A spin-7 Bose gas with collision energies 0, 1, 2, 5, 5, 8, 9, 9: bounds for all particle numbers

N bosons of spin f = 7 share one spatial mode, so each has 15 states. With n_F the number of pairs of total spin F = 0, 2, 4, 6, 8, 10, 12, 14,
H = n₂ + 2 n₄ + 5 n₆ + 5 n₈ + 8 n₁₀ + 9 n₁₂ + 9 n₁₄.
Bound the ground-state energy E_N for every N, and the energy per pair e = lim 2E_N/N².

Bounds are rounded outwards (lower ones down, upper ones up), and the certificate's constant and x_F terms down. Gaps and percentages come from the printed numbers, and pair fractions are rounded to sum to 1.

The energy per pair is linear in the fractions x_F of pairs with each F, and any condensate bounds it from above. In one Zeeman state the x_F are squared Clebsch–Gordan coefficients, and the energies are about 9 for |7⟩, 9 for |6⟩, 8.656 for |5⟩, 7.740 for |4⟩, 7.414 for |3⟩, 6.732 for |2⟩, 6.362 for |1⟩ and 6.201 for |0⟩. The lowest has x = (1/15, 56/663, 20412/230945, 1000/10659, 1750/17043, 285768/2414425, 3388/22287, 163592/557175). Among all superpositions of two Zeeman states, the following have the two lowest interior minima. The state √p |7⟩ + √(1 − p) |−7⟩ has at most 9 p² + 9 (1 − p)² + 3.243882 p(1 − p), which is at most 5.31098 at p = 1/2. The state √p |1⟩ + √(1 − p) |−1⟩ has at most 6.361945 p² + 6.361945 (1 − p)² + 10.713068 p(1 − p), which is at most 5.85924 at p = 1/2. A search over all 15 amplitudes finds nothing below the best of these, so e ≤ 5.31098, with x ≈ (0.06667, 0.22304, 0.15495, 0.04796, 0.00694, 0.00043, 0.00001, 0.50000).

For k = 1, …, 14, the rank-k multipole's square, N + 2 Σ R_k(F) n_F with the 6j symbol R_k(F) = 15{7 7 F; 7 7 k}, isn't negative. So G_k = Σ R_k(F) x_F ≥ −1/(N − 1), which tends to 0. Minimizing over the x_F under such conditions bounds e from below. Start from e ≥ 0 at x₀ = 1, and each time impose the violated one that gains most. Only the closest runners-up are named, and bounds come from the unrounded minima.
1. G₁ = (−56 x₀ − 53 x₂ − 46 x₄ − 35 x₆ − 20 x₈ − x₁₀ + 22 x₁₂ + 49 x₁₄)/56 is −1 there. Imposing G₁ ≥ 0 gives e ≥ 4.80000, at x₀ = 7/15 and x₁₄ = 8/15. In its place, G₃ (which was −1.0) would give 2.73254, G₅ (which was −1.0) would give 1.42449 and G₁₃ (which was −1.0) would give 1.16618.
2. G₁₃ ≈ −x₀ − 0.0956 x₂ + 0.4796 x₄ + 0.2767 x₆ + 0.0569 x₈ + 0.0045 x₁₀ + 0.0001 x₁₂ + 4×10⁻⁷ x₁₄ is −0.467 there. Imposing G₁₃ ≥ 0 gives e ≥ 5.18525, at x₀ ≈ 0.162, x₄ ≈ 0.337 and x₁₄ ≈ 0.501. In its place, G₃ (which was −0.23) would give 5.16061, G₅ (which was −0.40) would give 5.15066 and G₇ (which was −0.46) would give 5.10669.
3. G₉ ≈ −x₀ + 0.4508 x₂ − 0.2781 x₄ + 0.2069 x₆ − 0.2348 x₈ + 0.3669 x₁₀ + 0.0921 x₁₂ + 0.0015 x₁₄ is −0.255 there. Imposing G₉ ≥ 0 gives e ≥ 5.19017, at x₀ ≈ 0.0626, x₂ ≈ 0.2483, x₄ ≈ 0.1800 and x₁₄ ≈ 0.5091. In its place, G₁₁ (which was −0.24) would give 5.18998.
4. G₁₂ ≈ x₀ − 0.2668 x₂ − 0.1796 x₄ + 0.4002 x₆ + 0.2117 x₈ + 0.0296 x₁₀ + 0.0011 x₁₂ + 5×10⁻⁶ x₁₄ is −0.036 there. Imposing G₁₂ ≥ 0 gives e ≥ 5.30457, at x₀ ≈ 0.06787, x₂ ≈ 0.22308, x₄ ≈ 0.15729, x₆ ≈ 0.04972 and x₁₄ ≈ 0.50204. In its place, G₈ (which was −0.012) would give 5.25582.
5. G₃ = (−18564 x₀ − 12867 x₂ − 2549 x₄ + 6405 x₆ + 7890 x₈ + 81 x₁₀ − 8567 x₁₂ + 8281 x₁₄)/18564 is −0.0030 there. Imposing G₃ ≥ 0 gives e ≥ 5.30998, at x₀ ≈ 0.067, x₂ ≈ 0.223, x₄ ≈ 0.155, x₆ ≈ 0.048, x₈ ≈ 0.007 and x₁₄ ≈ 0.500. In its place, G₇ (which was −0.0029) would give 5.30998.
All 14 now hold. As Σ x_F = 1,
x₂ + 2 x₄ + 5 x₆ + 5 x₈ + 8 x₁₀ + 9 x₁₂ + 9 x₁₄ ≥ 5.309981 + 3.29295 G₁ + 0.637182 G₁₃ + 1.27891 G₉ + 1.70753 G₁₂ + 1.80847 G₃ + 2.218273 x₁₀ + 3.111224 x₁₂,
so for every N, 5.309981 N(N − 1) − 8.725042 N ≤ 2E_N ≤ 5.31098 N(N − 1). This certificate is rounded.

Unrounded, the best condensate has, for k ≤ 8, G₁ = 0, G₂ ≈ 0.67, G₃ = 0, G₄ ≈ 0.26, G₅ = 0, G₆ ≈ 0.055, G₇ = 0, G₈ ≈ 0.0061. With its energy rounded up to 5.31098, the excess of 0.000999 over 5.309981 comes from the certificate's terms (multiplier times value in the unrounded state), led by 2.218273·0.000429 for x₁₀ (95%) and 3.111224·8.72×10⁻⁶ for x₁₂ (3%). The other 2% is rounding and smaller terms.

Any q of the bosons have at least the q-particle ground energy, so that energy per pair also bounds e. It can be taken for the plain H, or after subtracting the best multiples of the G_k.
q | levels | e ≥, plain | e ≥, with G_k | gap | time
2 | 8 | 0.00000 | 5.30998 | 0.063% | 1 ms
3 | 32 | 3.61960 | 5.31008 | 0.057% | 0.4 s
4 | 126 | 3.61960 | 5.31039 | 0.037% | 1 s
Gaps are shares of 827/120 − 5.31098, the gain over the mean pair energy. So 5.31039 ≤ e ≤ 5.31098, with the lower bound from the row q = 4, whose own certificate isn't printed. With the energy capped at that upper bound, the linear program proves that the optimal condensate has 0.066 ≤ x₀ and a spin per boson, √(56 G₁), of at most 0.12.

At finite N, the bounds on E_N are:
N | ≥ (same certificate) | ≥ (linear program at this N) | ≤ (diagonalization) | ≤ (condensate)
4 | 14.4 | 20.9 | 21.8 | 31.9
5 | 31.2 | 39.2 | 43.1 | 53.2
6 | 53.4 | 62.8 | 64.6 | 79.7
8 | 113.7 | 125.6 | 128.6 | 148.8